Sturmian bounds for H₆⁵⁺ as a piece of the triangular lattice

Nuclei 1–6, each of charge 1, are fixed in the xy plane at (0,1), (1,0), (3,0), (4,1), (6,1) and (7,0), with x in units of 0.75 and y in units of 0.75√3. An electron in ℝ³, at distances r₁, …, r₆ from them, has H = −½Δ − 1/r₁ − … − 1/r₆ in atomic units. We enclose its ground energy E.

Bounds are rounded outwards (lower ones down, upper ones up), and the ratios Mv/v up for E's lower bound and down for its upper one. Gaps and percentages of −E come from the printed bounds.

The point group C₂h makes the sites within {1,6}, {2,5} and {3,4} equivalent. The table gives the distances Rᵢⱼ, the potential of the other charges Zⱼ, and ⟨H⟩ (rounded up) in each nucleus's own 1s orbital. Distances, overlaps and matrices are shown rounded, but used unrounded.
site | to 1 | to 2 | to 3 | to 4 | to 5 | to 6 | Σ Zⱼ/Rᵢⱼ | 1s energy
1 | 0 | 1.5 | 2.60 | 3 | 4.5 | 5.41 | 1.79 | −2.19
2 | 1.5 | 0 | 1.5 | 2.60 | 3.97 | 4.5 | 2.19 | −2.51
3 | 2.60 | 1.5 | 0 | 1.5 | 2.60 | 3 | 2.44 | −2.75
Site 3 gives E ≤ −2.75, and merging all 6 units of charge gives E ≥ −18.

In the inner product of −½Δ + k²/2, k/rᵢ = Σₙ Pᵢₙ/n, where Pᵢₙ projects on the n² Sturmians of shell n about site i (hydrogen orbitals, all with exponent k). So H ≥ −k²/2 exactly when K = Σ ZᵢPᵢₙ/n is at most k (Birman–Schwinger). Past shell N, replacing 1/n by 1/(N+1) raises K and gives a lower bound on E, while replacing it by 0 gives an upper bound. As Σₙ Pᵢₙ = 1, either leaves a finite matrix.

For N = 1, K ≤ 3 + ½Σ ZᵢPᵢ₁, and that sum's nonzero eigenvalues are those of Mᵢⱼ = S(Rᵢⱼ)Zⱼ, with the overlap S(R) = (1+kR)e^(−kR). For a positive v, the top one lies between the least and greatest (Mv)ᵢ/vᵢ (Collatz–Wielandt). At k = 3.6, S(1.5) = 0.029, S(2.60) = 0.00090 and the rest are under 0.0005. Here are M, with its columns summed over equivalent sites, and a v:
M | 1,6 | 2,5 | 3,4 | v | Mv/v
1 | 1.000 | 0.029 | 0.001 | 1 | 1.031
2 | 0.029 | 1.000 | 0.030 | 1 | 1.059
3 | 0.001 | 0.030 | 1.029 | 1 | 1.060
So K ≤ 3 + 1.060/2 ≤ 3.6, and E ≥ −6.48.
For the upper bound, K ≥ Σ ZᵢPᵢ₁. At k = 1.63, S(1.5) = 0.299, S(2.60) = 0.076, S(3) = 0.044, S(3.97) = 0.012, S(4.5) = 0.0054 and S(5.41) = 0.0015. Here are M, with its columns summed over equivalent sites, and a v:
M | 1,6 | 2,5 | 3,4 | v | Mv/v
1 | 1.001 | 0.304 | 0.120 | 2 | 1.697
2 | 0.304 | 1.012 | 0.375 | 3 | 1.713
3 | 0.120 | 0.375 | 1.299 | 4 | 1.639
So K reaches 1.639 ≥ 1.63, and E ≤ −1.32845.

More shells, with k tuned, give these bounds in interval arithmetic. Only functions invariant under C₂h are needed, as the ground state is positive.
N | functions | tail 6/(N+1) | lower | upper | gap/(−E) | time
1 | 3 | 3 | −6.23 | −1.36 | 159% | 20 ms
2 | 12 | 2 | −3.95 | −1.95 | 65% | 20 ms
3 | 30 | 3/2 | −3.35 | −2.42 | 30% | 20 ms
4 | 60 | 6/5 | −3.17 | −2.74 | 14% | 20 ms
6 | 168 | 6/7 | −3.089 | −3.014 | 2.4% | 40 ms
8 | 360 | 2/3 | −3.077 | −3.051 | 0.85% | 90 ms
12 | 1092 | 6/13 | −3.0704 | −3.0632 | 0.23% | 1.0 s
14 | 1680 | 2/5 | −3.0695 | −3.0648 | 0.15% | 2.6 s
From N = 8 to 14 the gap falls like N^−3.1. The upper bound passes site 3's −2.75 by N = 6. An uncertified Ritz calculation in 294 Gaussians gives −3.0677.

A cut only misprices the weight beyond it. Here, uncertified, are the N = 14 trial state's weights ⟨Pᵢₙ⟩ in percent, the Gaussians' ⟨1/rᵢ⟩ = −∂E/∂Zᵢ, and the same derivative of the N = 2 lower bound.
site | n=1 | 2 | 3 | 4 | 5 | 6 | n>6 | ⟨1/rᵢ⟩ | at N=2
1 | 1.9 | 6.6 | 16.9 | 25.7 | 24.0 | 13.4 | 11.5 | 0.397 | 0.881
2 | 10.4 | 18.5 | 25.1 | 22.3 | 12.6 | 5.4 | 5.7 | 0.585 | 1.10
3 | 34.5 | 33.3 | 20.2 | 8.0 | 2.0 | 0.7 | 1.3 | 0.938 | 1.31
So ⟨−½Δ⟩ ≈ −3.068 + 2×0.397 + 2×0.585 + 2×0.938 ≈ 0.77. Cutting only some sites from 8 shells to 2 drops the lower bound from −3.077 to −3.449 for {1,6} (12% of −E), −3.283 for {2,5} (6.7%) and −3.141 for {3,4} (2.1%).

Taking one nucleus away, with the others fixed, releases its repulsion less the rise in E:
removed | N | new E | repulsion lost | net energy released
1 | 10 | [−2.7204, −2.7115] | [1.7920, 1.7921] | [1.434, 1.448]
2 | 10 | [−2.631, −2.619] | [2.1924, 2.1925] | [1.741, 1.759]
3 | 10 | [−2.394, −2.377] | [2.4364, 2.4365] | [1.743, 1.766]
These bounds don't decide whether losing 2 or 3 releases most.